Frustrated array of π junctions on the trellis lattice: moment bootstrap

On the infinite trellis lattice (the 3.3.3.4.4 tiling, of ladders joined by zigzag bonds), each site has a phase θ and an integer charge n = −i∂/∂θ. A site has 2 leg bonds, 1 rung bond and 2 zigzag bonds. With θ_ij = θ_i − θ_j,
H = ½ Σ n_i² + Σ_leg cos θ_ij + 2 Σ_rung cos θ_ij + 2 Σ_zigzag cos θ_ij.
Bound the ground-state energy per site, e.

Bounds and proved ranges are rounded outwards (lower ends down, upper ends up). Gaps come from the rounded bounds.

A first lower bound is an uncertainty relation. Let C + iS = −Σ_leg exp i(θ − θ_j) − 2 exp i(θ − θ_rung) − 2 Σ_zigzag exp i(θ − θ_j) around a site, so that C² + S² ≤ 64. For A = n − i(1/4)S, A†A ≥ 0 reads n² ≥ ¼C − (1/16)S². A site's energy is at least ½n² − ½C ≥ (1/32)C² − (3/8)C − 2, so e ≥ −25/8.

Trial states give the upper bounds −1.242 from a mean-field product with |⟨exp iθ⟩| = 0.87; −1.268 from a product of clusters of 4 sites.

The bootstrap works with the moments of a large periodic lattice's ground state, which stays a ground state when averaged over the space group, complex conjugation, the global phase and (θ, n) → (−θ, −n). Let 1 be a neighbour of site 0 across a leg bond, 2 be a neighbour across a rung bond and 3 be a neighbour across a zigzag bond, with a prime for another such neighbour, and average over the choices. Products are Weyl-ordered. Then
e = ½⟨n²⟩ + ⟨cos(θ₀ − θ₁)⟩ + ⟨cos(θ₀ − θ₂)⟩ + 2⟨cos(θ₀ − θ₃)⟩.
Minimizing this under constraints that the ground state obeys gives a lower bound. For any operators O, the matrix ⟨O†O′⟩ is positive (positivity), and ⟨[H, O]⟩ = 0 (stationarity). As no O can lower the energy, the matrix G(O, O′) = ½⟨O†[H, O′] + O′†[H, O]⟩ is positive too (stability). For example,
⟨[H, n₀ exp i(θ₀ − θ₁)]⟩ = 1/2 + ½⟨cos(θ₁ − θ₁′)⟩ + ⟨cos(θ₁ − θ₂)⟩ + 2⟨cos(θ₁ − θ₃)⟩ − ⟨n₀n₁ cos(θ₀ − θ₁)⟩ + ⟨n₀² cos(θ₀ − θ₁)⟩ − ½⟨cos(2θ₀ − 2θ₁)⟩ − ½⟨cos(2θ₀ − θ₁ − θ₁′)⟩ − ⟨cos(2θ₀ − θ₁ − θ₂)⟩ − 2⟨cos(2θ₀ − θ₁ − θ₃)⟩ = 0
⟨[H, n₀ exp i(θ₀ − θ₂)]⟩ = 1 + ⟨cos(θ₁ − θ₂)⟩ + 2⟨cos(θ₂ − θ₃)⟩ − ⟨n₀n₂ cos(θ₀ − θ₂)⟩ + ⟨n₀² cos(θ₀ − θ₂)⟩ − ⟨cos(2θ₀ − 2θ₂)⟩ − ⟨cos(2θ₀ − θ₁ − θ₂)⟩ − 2⟨cos(2θ₀ − θ₂ − θ₃)⟩ = 0
G(n, n) = −⟨cos(θ₀ − θ₁)⟩ − ⟨cos(θ₀ − θ₂)⟩ − 2⟨cos(θ₀ − θ₃)⟩
G(exp(iθ), exp(iθ)) = 1/2
G(n exp(iθ), n exp(iθ)) = 1/8 + (3/2)⟨n²⟩ − ⟨cos(θ₀ − θ₁)⟩ − ⟨cos(θ₀ − θ₂)⟩ − 2⟨cos(θ₀ − θ₃)⟩
G(exp(iθ), n exp(iθ)) = 1/4 + ⟨n²⟩

The first rung is positivity for the operators 1, n₀, and n_j and exp ±iθ_0j for the 5 neighbours j of site 0. Later rungs add stationarity and stability, which grow with the moments in use, and these groups of operators (not counting any that the first rung has):
phases (16 operators): exp iθ within two steps
far (44 operators): n and exp iθ_ij on bonds with an end within one step
two-step (40 operators): exp iθ_ik for two-step paths ijk that contain site 0
doubles (70 operators): exp 2iθ_ij on bonds at site 0, and exp ±i(θ_ji + θ_jk) for paths ijk that contain site 0
kicks (32 operators): exp iθ_i times 1, n_i, n_j or exp iθ_ij on the same bonds
currents (20 operators): n_i exp ±iθ_ij there
Each dual certificate is checked in interval arithmetic. Its residual is controlled by a priori bounds from ⟨n²⟩ ≤ 8.1, which holds because e is at most the energy of n = 0.

Each row keeps the earlier constraints. Where there was a choice, the first column shows the gap that each candidate would leave, and the best was taken. Gaps to −1.268 are relative to the best trial state's gain over the state n = 0, which is 1.268.
gap if added | added | moments | largest matrix | e ≥ | gap | seconds (other candidates excluded)
– | first rung | 24 | 17 | −1.775 | 40% | 0.01
phases 40%, far 38%, two-step 32%, doubles 28%, kicks 30%, currents 30%, stationarity 40%, stability 40% | doubles | 484 | 87 | −1.626 | 28% | 0.4
phases 28%, far 25%, two-step 25%, kicks 27%, currents 25%, stationarity 28%, stability 28% | currents | 552 | 107 | −1.579 | 25% | 0.5
phases 25%, far 23%, two-step 23%, kicks 25%, stationarity 24%, stability 24% | far | 931 | 151 | −1.556 | 23% | 1
phases 23%, two-step 22%, kicks 23%, stationarity 22%, stability 22% | two-step | 1370 | 185 | −1.544 | 22% | 4
phases 22%, kicks 22%, stationarity 22%, stability 22% | stability | 2518 | 185 | −1.543 | 22% | 17
phases 22%, kicks 22%, stationarity 21% | stationarity | 2518 | 185 | −1.539 | 21% | 26
phases 21%, kicks 21% | phases | 2518 | 185 | −1.539 | 21% | 22
– | kicks | 2557 | 185 | −1.539 | 21% | 23
The last rung has 176 stationarity equations. Its gap is 23% without currents, 22% without doubles, 22% without far, 22% without two-step, 22% without stability, 22% without stationarity and still 21% without phases or without kicks.

Some optimal moments of the first and last rungs follow. They are uncertified, and quantities at an optimum use their unrounded values. Extremizing a moment on the last rung, with the energy held below the best trial state's, proves a range for it. A dash marks a first-rung moment that isn't in e, or a range that wasn't calculated.
moment | first rung | last rung | proved range
⟨n²⟩ | 0.62 | 0.88 | 0.59 to 1.03
⟨cos(θ₀ − θ₁)⟩ | −0.41 | −0.37 | −0.76 to 0.53
⟨cos(θ₀ − θ₂)⟩ | −0.79 | −0.80 | −0.81 to −0.50
⟨cos(θ₀ − θ₃)⟩ | −0.442 | −0.402 | –
⟨n₀n₁⟩ | – | −0.066 | –
⟨cos(2θ₀ − 2θ₁)⟩ | – | −0.186 | –
At the last optimum, G(exp(iθ), n exp(iθ))² ≤ G(exp(iθ), exp(iθ)) G(n exp(iθ), n exp(iθ)) reads 1.13² ≤ 0.500 × 3.43. In all, −1.539 ≤ e ≤ −1.268. Fitted to the last rung's moments, the operator A ≈ n₀ + 0.49i Σ_leg sin θ_0j + 0.97i Σ_rung sin θ_0j + 0.69i Σ_zigzag sin θ_0j + 0.11i Σ_leg sin 2θ_0j + 0.17i Σ_rung sin 2θ_0j + 0.11i Σ_zigzag sin 2θ_0j has ⟨A†A⟩ = 0.026 before rounding, against 0.88 for its first term alone, so its square is a nearly tight constraint.

With doubles, currents, far, two-step and stability added, at other Josephson couplings:
factor | e ≥ | trial state's e | ⟨n²⟩
1/4 | −0.208 | −0.119 | 0.07 to 0.60
1/2 | −0.61 | −0.45 | 0.23 to 0.94
2 | −3.61 | −3.06 | 0.80 to 2.47
4 | −7.98 | −6.91 | 1.26 to 4.17